Ground-state positivity for a compass model in a field on an open chain of three sites

Each site has a spin ½ with Pauli matrices X, Y, Z, and a string is a product of these. Without a trial state, bound ⟨O⟩ from below in every ground state, for
  (a) H = −X₁X₂ − Z₂Z₃ − 2X₁ − 2X₂ − 2X₃ − 2Z₁ − 2Z₂ − 2Z₃
    O = Z₁
  (b) H = −X₁X₂ − Z₂Z₃ − 2Y₁ − 2Y₂ − 2Y₃
    O = Z₂Z₃
  (c) H = 3X₁X₂ + 3Z₂Z₃ − Z₁ − Z₂ − Z₃
    O = −X₁X₂

Lower bounds are rounded down. Percentages come from the rounded numbers as printed.

(a) No operator A can lower a ground state's energy E₀, so ⟨A†[H, A]⟩ = ⟨A†(H − E₀)A⟩ ≥ 0. Write Re for the Hermitian part. Squares have nonnegative means in any state. A commutator with H has mean 0 in any eigenstate. Take
  A₁ = 2X₁ + iY₁
    [H, A₁] = 2Z₁X₂ + 4Z₁ − 8iY₁ − 4X₁
    Re(A₁†[H, A₁]) = −16 + 2X₁X₂ + 4X₁ + 20Z₁
  A₂ = 5 − 3X₁X₂ − 3X₁ − 3iY₁X₂
    A₂†A₂ = 52 − 30X₁X₂ − 30X₁ + 18X₂ − 18Z₁ − 18Z₁X₂
  i[H, Y₁]/2 = Z₁X₂ + 2Z₁ − 2X₁, whose mean is 0
Let W = 17Re(A₁†[H, A₁]) + A₂†A₂ + 19(i[H, Y₁]/2), and compare it with O term by term:
operator | coefficient in W | in 360·O
Z₁ | 17·20 − 18 + 19·2 = 360 | 360
X₁X₂ | 17·2 − 30 = 4 | 0
X₁ | 17·4 − 30 + 19·(−2) = 0 | 0
X₂ | 18 | 0
Z₁X₂ | −18 + 19 = 1 | 0
1 | 17·(−16) + 52 = −220 | 0
So 360·O = W + 220 − 4X₁X₂ − 18X₂ − Z₁X₂. As ⟨W⟩ ≥ 0 and no string's mean exceeds 1 in size, ⟨O⟩ ≥ (220 − 4 − 18 − 1)/360 = 197/360 ≥ 0.5472.

Numerically (uncertified) the mean is 0.602, of which the bound proves 91%.

(b) Take
  A₁ = X₁X₂X₃ + 2Y₂X₃ − 3iZ₃
    [H, A₁] = −12X₃ + 4iX₁X₂Z₃ + 4iZ₁X₂X₃ + 8iY₂Z₃
    Re(A₁†[H, A₁]) = −24X₁X₂ − 48Y₂ + 56Y₃ + 4Y₁ + 8Z₁Z₂
  A₂ = 6Y₃ − iZ₂X₃
    [H, A₂] = 2X₁Y₂X₃ + 12iZ₂X₃ − 2Y₃ − 4X₂X₃ + 4Z₂Z₃
    Re(A₂†[H, A₂]) = −24 + 2X₁X₂ + 74Z₂Z₃ + 4Y₂ + 4Y₃
Let W = Re(A₁†[H, A₁]) + 13Re(A₂†[H, A₂]):
operator | in W | in 962·O
Z₂Z₃ | 13·74 = 962 | 962
X₁X₂ | −24 + 13·2 = 2 | 0
Y₂ | −48 + 13·4 = 4 | 0
Y₃ | 56 + 13·4 = 108 | 0
Y₁ | 4 | 0
Z₁Z₂ | 8 | 0
1 | 13·(−24) = −312 | 0
So 962·O = W + 312 − 2X₁X₂ − 4Y₂ − 108Y₃ − 4Y₁ − 8Z₁Z₂. Thus ⟨O⟩ ≥ (312 − 2 − 4 − 108 − 4 − 8)/962 = 93/481 ≥ 0.1933.

Numerically the mean is 0.236, of which the bound proves 82%.

(c) Take
  A₁ = 2Y₁ − iZ₁X₂ − 2iX₁
    [H, A₁] = 12iZ₁X₂ − 10Y₁ + 6Z₁Y₂Z₃ + 4iX₁ − 2Z₁Y₂
    Re(A₁†[H, A₁]) = −40 − 34X₁X₂ − 6Z₂Z₃ + 28Z₁ + 2Z₂ + 12Y₁Y₂Z₃ − 4Y₁Y₂
  A₂ = 9 + 4Z₂Z₃ − 6Z₁ + 4iX₁Y₂Z₃ − 2iX₁Y₂
    A₂†A₂ = 153 + 72Z₂Z₃ − 108Z₁ − 48Z₁Z₂Z₃ + 32X₁X₂ − 16X₁X₂Z₃ + 48Y₁Y₂Z₃ − 24Y₁Y₂ − 16Z₃
  i[H, X₁Y₂Z₃]/2 = −3Z₂Z₃ + 3X₁X₂ + Y₁Y₂Z₃ − X₁X₂Z₃, whose mean is 0
  i[H, Y₁X₂]/2 = −3Z₁ − 3Y₁Y₂Z₃ − X₁X₂ + Y₁Y₂, whose mean is 0
  i[H, X₁Y₂]/2 = −3Z₂ + 3X₁X₂Z₃ + Y₁Y₂ − X₁X₂, whose mean is 0
Let W = 20Re(A₁†[H, A₁]) + 2A₂†A₂ + 8(i[H, X₁Y₂Z₃]/2) + 115(i[H, Y₁X₂]/2) + 13(i[H, X₁Y₂]/2):
operator | in W | in 720·O
X₁X₂ | 20·(−34) + 2·32 + 8·3 + 115·(−1) + 13·(−1) = −720 | −720
Z₂Z₃ | 20·(−6) + 2·72 + 8·(−3) = 0 | 0
Z₁ | 20·28 + 2·(−108) + 115·(−3) = −1 | 0
Z₂ | 20·2 + 13·(−3) = 1 | 0
Y₁Y₂Z₃ | 20·12 + 2·48 + 8 + 115·(−3) = −1 | 0
Y₁Y₂ | 20·(−4) + 2·(−24) + 115 + 13 = 0 | 0
Z₁Z₂Z₃ | 2·(−48) = −96 | 0
X₁X₂Z₃ | 2·(−16) + 8·(−1) + 13·3 = −1 | 0
Z₃ | 2·(−16) = −32 | 0
1 | 20·(−40) + 2·153 = −494 | 0
So 720·O = W + 494 + Z₁ − Z₂ + Y₁Y₂Z₃ + 96Z₁Z₂Z₃ + X₁X₂Z₃ + 32Z₃. Thus ⟨O⟩ ≥ (494 − 1 − 1 − 1 − 96 − 1 − 32)/720 = 181/360 ≥ 0.5027.

Numerically the mean is 0.707, of which the bound proves 71%.